Zero-point isotope shift between ³²S³⁵Cl and ³²S³⁷Cl

The ²Π state of ³²S³⁵Cl, not rotating and with electron spin ignored, is modelled in cm⁻¹ on the whole line by

H = −2.5839 d²/dx² + V, V = 31130y² − 600y³ + 1400y⁴ − 500y⁵, y = 1 − e⁻ˣ < 1.

Here x = 1.6(r − 1.994) for a bond length r in Å, and the reduced mass 16.7017 u gives the kinetic coefficient K = 2.5839. V was fitted to CCSD(T)/def2-TZVPP energies from 1.78 to 2.33 Å (rms error 0.5 cm⁻¹ about its unrounded minimum) and made to keep a single well outside that range; the rounded numbers define H.

For ³²S³⁷Cl (reduced mass 17.1441 u) V is the same and K = 2.51722. With E(K) the lowest eigenvalue, bound Δ = E(2.5839) − E(2.51722), and the rms spread of r in ³²S³⁵Cl. All claims are about this model, not about experiment.

Bounds, including derived ones and any figure marked "at least", are rounded outwards (lower ones down, upper ones up). Percentages of Δ come from the printed bounds, and ⟨V⟩ is the printed upper bound less the kinetic energy.

Sturm's theorem gives V ≥ 31067(y − 3×10⁻⁵)² − 0.02, a Morse curve, so at each K used below

E(K) ≥ 0.99997√(31067K) − K/4 − 0.02.

This is 282.652 for ³²S³⁵Cl and 278.989 for ³²S³⁷Cl. The state exp(−px − be⁻ˣ) has kinetic energy Kp/2. For ³²S³⁵Cl, p = 109.29 and b = 109.8 give 141.197216 and ⟨V⟩ ≈ 141.844767, so E ≤ 283.041983, with energy variance 0.3439. For ³²S³⁷Cl, p = 110.78 and b = 111.3 give 139.428816 and ⟨V⟩ ≈ 139.944532, so E ≤ 279.373348, with energy variance 0.3011. From V ≥ 31000y², the next levels are at least 843.2 and 832.3. Temple's inequality subtracts 0.3439/560.16 and 0.3011/552.93, leaving the lower bounds 283.041368 and 279.372803.

Subtracting gives 3.27 ≤ Δ ≤ 4.06 with the Morse bound. But H is linear in K, so E(K) is concave, and the slope Δ/0.06668 lies between those of chords reaching a distance h further out on either side, to fictitious masses. Errors in E are then multiplied by 0.06668/h, while curvature costs more as h grows. With h = 0.4, the Morse formula gives E(2.9839) ≥ 303.692 and E(2.11722) ≥ 255.91, so

(303.692 − 283.041983)/0.4 ≤ Δ/0.06668 ≤ (279.373348 − 255.91)/0.4, or 3.44 ≤ Δ ≤ 3.92.

The table repeats this with three grades of bound on E, each also calculated at the fictitious masses. The last multiplies the trial state by a sextic in y (4 ms per mass), which gives [283.0417548, 283.0417549] and [279.3731386, 279.3731387] for the two real ones.

Δ from | Morse | Temple | Temple, 7 functions
subtraction | [3.27, 4.06] | [3.6680, 3.6692] | [3.6686161, 3.6686163]
h = 1 | [3.31, 4.18] | [3.34, 4.16] | [3.34, 4.16]
h = 0.4 | [3.44, 3.92] | [3.51, 3.86] | [3.51, 3.86]
h = 0.1 | [3.34, 3.99] | [3.60, 3.74] | [3.60, 3.74]
h = 0.03 | [2.7, 4.6] | [3.632, 3.706] | [3.634, 3.704]
h = 0.005 | [−2, 9] | [3.634, 3.702] | [3.642, 3.695]

With the Morse bound, chords at h = 0.4 narrow the width from 22% of Δ to 13%. With Temple's, subtraction (0.033% of Δ) beats the best chords (1.9%, at h = 0.005). With 7 functions, subtraction (5.5×10⁻⁶% of Δ) beats the best chords (1.4%, at h = 0.005). The table's best ends give 3.6686161 ≤ Δ ≤ 3.6686163 cm⁻¹. The harmonic rule √31130·(√2.5839 − √2.51722) = 3.68338 is too high by at least 0.014; less the Morse term 0.06668/4 it is 3.66671, too low by at least 0.0019.

The slope dE/dK is ⟨−d²/dx²⟩. Chords to K = 2.5839 ± 0.003, with 11 functions, put it between 54.643 and 54.676, so Heisenberg's inequality gives Var x ≥ 1/(4·54.676). In the other direction, the sum rule Σₙ(Eₙ − E₀)|x₀ₙ|² = 2.5839 gives Var x ≤ 2.5839/(E₁ − E₀). From V ≥ 31000y², E₂ ≥ 1398, and Lehmann's method with 10 functions proves E₁ − E₀ ≥ 562.251. Dividing by the scale 1.6 Å⁻¹, the rms spread of r in ³²S³⁵Cl lies in [4.226, 4.237] pm. A grid solution has 4.232 pm, with 0.48% of the sum rule beyond n = 1 (both uncertified). The harmonic value 4.21832 pm is too low by at least 0.0076 pm.

Gaps and ratios use the printed bounds unless stated. Intermediate decimals and uncertified values are each rounded from full precision.